The best shape of cluster for the t–J model on the Kekulé honeycomb lattice at n = 3/4

Spin-½ electrons move on an infinite two-dimensional lattice with sites A, B, C, D, E and F in each cell, and the operators c are projected so that no site is doubly occupied. Each cell's bonds, with the far end's cell offset in brackets, are of two types:
  α (in hexagons): A–B, A–F, B–C, C–D, D–E, E–F, with t = 1, J = 0.4
  β (between hexagons): A–D(1,0), B–E(0,1), F–C(1,−1), with t = 0.3, J = 0.04
Each site has three bonds.

  H = Σ_bonds [−t T_ij + J(S_i·S_j − (1/4) n_i n_j)],

with T_ij = Σ_σ (c†_iσ c_jσ + h.c.), n_i = n_i↑ + n_i↓ and S_i the spin at i. There are n = 3/4 electrons per site, or 9/2 per cell, and e is the ground-state energy per site.

Which of these clusters of seven sites gives the highest lower bound on e? Sites are named by position, so B10 is site B of cell (1,0).
  (a) A01 B01 C01 E02 B10 D11 E11
  (b) A01 B01 F01 E02 F02 C10 C11
  (c) A01 B01 C01 F01 E02 F02 C10
  (d) A00 B00 C00 E01 B10 C10 D10
  (e) A00 B00 C00 A01 E01 F01 D10
  (f) A00 B00 C00 D00 E00 D01 E01
  (g) A00 B00 C00 D00 F00 D01 E01
  (h) A00 B00 C00 D00 D01 E01 F01
  (i) A00 B00 C00 D00 E00 F00 E01

Bounds are rounded outwards (lower ones down, upper ones up). Gaps come from the printed numbers.

Averaging a ground state over the lattice's symmetries keeps its energy and gives equivalent terms equal means. All sites are equivalent. So if a cluster operator h has the same total coefficient, for each type of term, as one cell of H − μ Σ n_i, then 6e − 4.5μ = ⟨h⟩, which is at least the lowest level λ of h over all sectors of particle number and Sᶻ. Each bound has its own best μ, and a cluster's means refer to a mixture of the lowest states of h with the right density. A cell has six α bonds and three β bonds, so with the sites numbered as listed, equal weights are:
cluster | bonds | shape | weight of a bond (α, β) | of a site
(a) | α 12 23 67, β 16 24 57 | tree | 2, 1 | 6/7
(b) | α 12 13 45, β 24 36 57 | path | 2, 1 | 6/7
(c) | α 12 14 23 56, β 25 47 | tree | 3/2, 3/2 | 6/7
(d) | α 12 23 56 67, β 17 24 | tree | 3/2, 3/2 | 6/7
(e) | α 12 23 46 56, β 17 25 | tree | 3/2, 3/2 | 6/7
(f) | α 12 23 34 45 67, β 27 | tree | 6/5, 3 | 6/7
(g) | α 12 15 23 34 67, β 27 | tree | 6/5, 3 | 6/7
(h) | α 12 23 34 56 67, β 26 | tree | 6/5, 3 | 6/7
(i) | α 12 16 23 34 45 56, β 27 | 6-ring, one dangling site | 1, 3 | 6/7

Upper bounds come from trial states. Uncorrelated sites, filled at random, have energy −189/3200. A Fermi sea with one fixed spin direction on each site (a net spin of 0.21 per site, densities that differ by up to 0.39 on equivalent sites) gives e ≤ −0.4444. Separate strips holding 7/9 of the bonds, in matrix-product states of bond dimension 120, give e ≤ −0.5836. A gap is the distance from a lower bound to −0.5836, relative to the energy −189/3200 + 0.5836 ≈ 0.5245 gained over the uncorrelated sites.

Each bound is at its best μ. N lists the particle numbers in one optimal mixture, with uncertified probabilities.
cluster | equal weights | optimized weights | gap | N | seconds
(a) | −0.8401 | −0.7053 | 23% | 4 (0.03), 5 (0.69), 6 (0.28) | 1
(b) | −0.8401 | −0.7222 | 26% | 4 (0.01), 5 (0.73), 6 (0.26) | 0.7
(c) | −0.7358 | −0.6777 | 18% | 5 (0.75), 6 (0.25) | 0.7
(d) | −0.7685 | −0.7020 | 23% | 5 (0.75), 6 (0.25) | 0.7
(e) | −0.7665 | −0.6989 | 22% | 5 (0.75), 6 (0.25) | 0.7
(f) | −0.7074 | −0.6696 | 16% | 5 (0.75), 6 (0.25) | 0.7
(g) | −0.6950 | −0.6617 | 15% | 5 (0.75), 6 (0.25) | 0.4
(h) | −0.7079 | −0.6773 | 18% | 5 (0.75), 6 (0.25) | 0.3
(i) | −0.6552 | −0.6416 | 11% | 5 (0.75), 6 (0.25) | 0.3

Cluster (i) is best either way. Here a cluster with more bonds always gives the better optimized bound. Reweighting helps (a) most, by 0.1348.

The weights of (b), at μ = 1.37, round to
  h = −2.48 T_12 − 1.94 T_13 − 1.58 T_45 − 0.62 T_24 − 0.27 T_36 − 0.01 T_57 + 1.22 S_1·S_2 + 1.14 S_1·S_3 + 0.04 S_4·S_5 + 0.12 S_3·S_6 + 0.1 n_1 n_2 − 0.21 n_1 n_3 − 0.49 n_4 n_5 + 0.06 n_2 n_4 − 0.06 n_3 n_6 − 0.03 n_5 n_7 − 2.67 n_1 − 2.23 n_2 − 1.17 n_3 − 1.28 n_4 − 0.86 n_5 − 0.03 n_6 + 0.02 n_7.
With 0, 1, 2, … electrons the lowest levels are about 0.00, −5.49, −8.29, −10.35, −10.495, −10.498, −10.500, −10.13. The proved minimum gives e ≥ [−10.4998 + 1.37 × 4.5]/6 ≥ −0.7225. A separate certificate, not shown, has less rounded coefficients, and its own minimum over all particle numbers gives −0.7222.

The weights of (g), at μ = 1, round to
  h = −3.66(T_12 + T_23)/2 − 1.88(T_15 + T_34)/2 − 0.46 T_67 − 0.9 T_27 + 1.76(S_1·S_2 + S_2·S_3)/2 + 0.64(S_1·S_5 + S_3·S_4)/2 + 0.12 S_2·S_7 + 0.48(n_1 n_2 + n_2 n_3)/2 − 0.51(n_1 n_5 + n_3 n_4)/2 − 0.57 n_6 n_7 − 0.03 n_2 n_7 − 2.89(n_1 + n_3)/2 − 2.83 n_2 − 0.27(n_4 + n_5)/2 + 0.16 n_6 − 0.17 n_7.
The levels are about 0.00, −4.99, −7.19, −8.01, −8.40, −8.472, −8.465, −7.78. The proved minimum gives e ≥ [−8.4716 + 1 × 4.5]/6 ≥ −0.6620. A separate certificate with less rounded coefficients gives −0.6617.

For (i), at μ = 1.19, h is the sum over rows of the coefficient times the average of the operators.
operators | equal share | mean at equal shares (uncertified) | optimized coefficient, rounded
T_ij on α bonds, total −6:
  T_12, T_23 | 1/3 | 0.50 | −2.79
  T_16, T_34 | 1/3 | 0.43 | −1.96
  T_45, T_56 | 1/3 | 0.46 | −1.25
S_i·S_j on α bonds, total 2.4:
  S_1·S_2, S_2·S_3 | 1/3 | −0.10 | 1.21
  S_1·S_6, S_3·S_4 | 1/3 | −0.20 | 0.6
  S_4·S_5, S_5·S_6 | 1/3 | −0.21 | 0.59
n_i n_j on α bonds, total −0.6:
  n_1 n_2, n_2 n_3 | 1/3 | 0.42 | 0.07
  n_1 n_6, n_3 n_4 | 1/3 | 0.52 | −0.52
  n_4 n_5, n_5 n_6 | 1/3 | 0.51 | −0.15
n_i, total −7.14:
  n_1, n_3 | 2/7 | 0.75 | −2.33
  n_2 | 1/7 | 0.64 | −2.35
  n_4, n_6 | 2/7 | 0.75 | −1.31
  n_5 | 1/7 | 0.75 | −0.57
  n_7 | 1/7 | 0.85 | −0.58
The terms that leave no choice add −0.9 T_27 + 0.12 S_2·S_7 − 0.03 n_2 n_7.
The levels are about 0.00, −4.07, −6.38, −7.70, −8.76, −9.204, −9.207, −8.90. The proved minimum gives e ≥ [−9.2069 + 1.19 × 4.5]/6 ≥ −0.6420. A separate certificate with less rounded coefficients gives −0.6416. Equal weights let ⟨n_7⟩ exceed ⟨n_2⟩ by 0.21, and the optimum brings both to about 0.75.

The gap 0.0580 of (i) splits among the terms of H by the difference of their uncertified means:
term | coefficient per site | mean in the bound | in the best trial state | part of the gap
T_ij on α bonds | −1 | 0.441 | 0.447 | −0.006
T_ij on β bonds | −0.15 | 0.455 | 0.065 | 0.059
S_i·S_j on α bonds | 0.4 | −0.186 | −0.182 | 0.002
n_i n_j on α bonds | −0.1 | 0.518 | 0.516 | 0.0002
S_i·S_j on β bonds | 0.02 | −0.176 | −0.009 | 0.003
n_i n_j on β bonds | −0.005 | 0.513 | 0.559 | −0.0002

Two shapes can share H, each adding its own λ. Pairing (i) with (h) gives −0.6415, and pairing it with (a), (b), (c), (d), (e), (f) or (g) gains nothing at this precision.

Result: −0.6415 ≤ e ≤ −0.5836, a gap of 11%. The lower bound comes from pairing (i) with (h), by a separate certificate that is not shown. The best mean-field energy found, −0.4444, is too high by 0.1392 to 0.1971.

With J set to zero, the optimized bounds become (a) −0.5470, (b) −0.5481, (c) −0.5312, (d) −0.5417, (e) −0.5392, (f) −0.5239, (g) −0.5209, (h) −0.5280 and (i) −0.5163, so the lead is unchanged.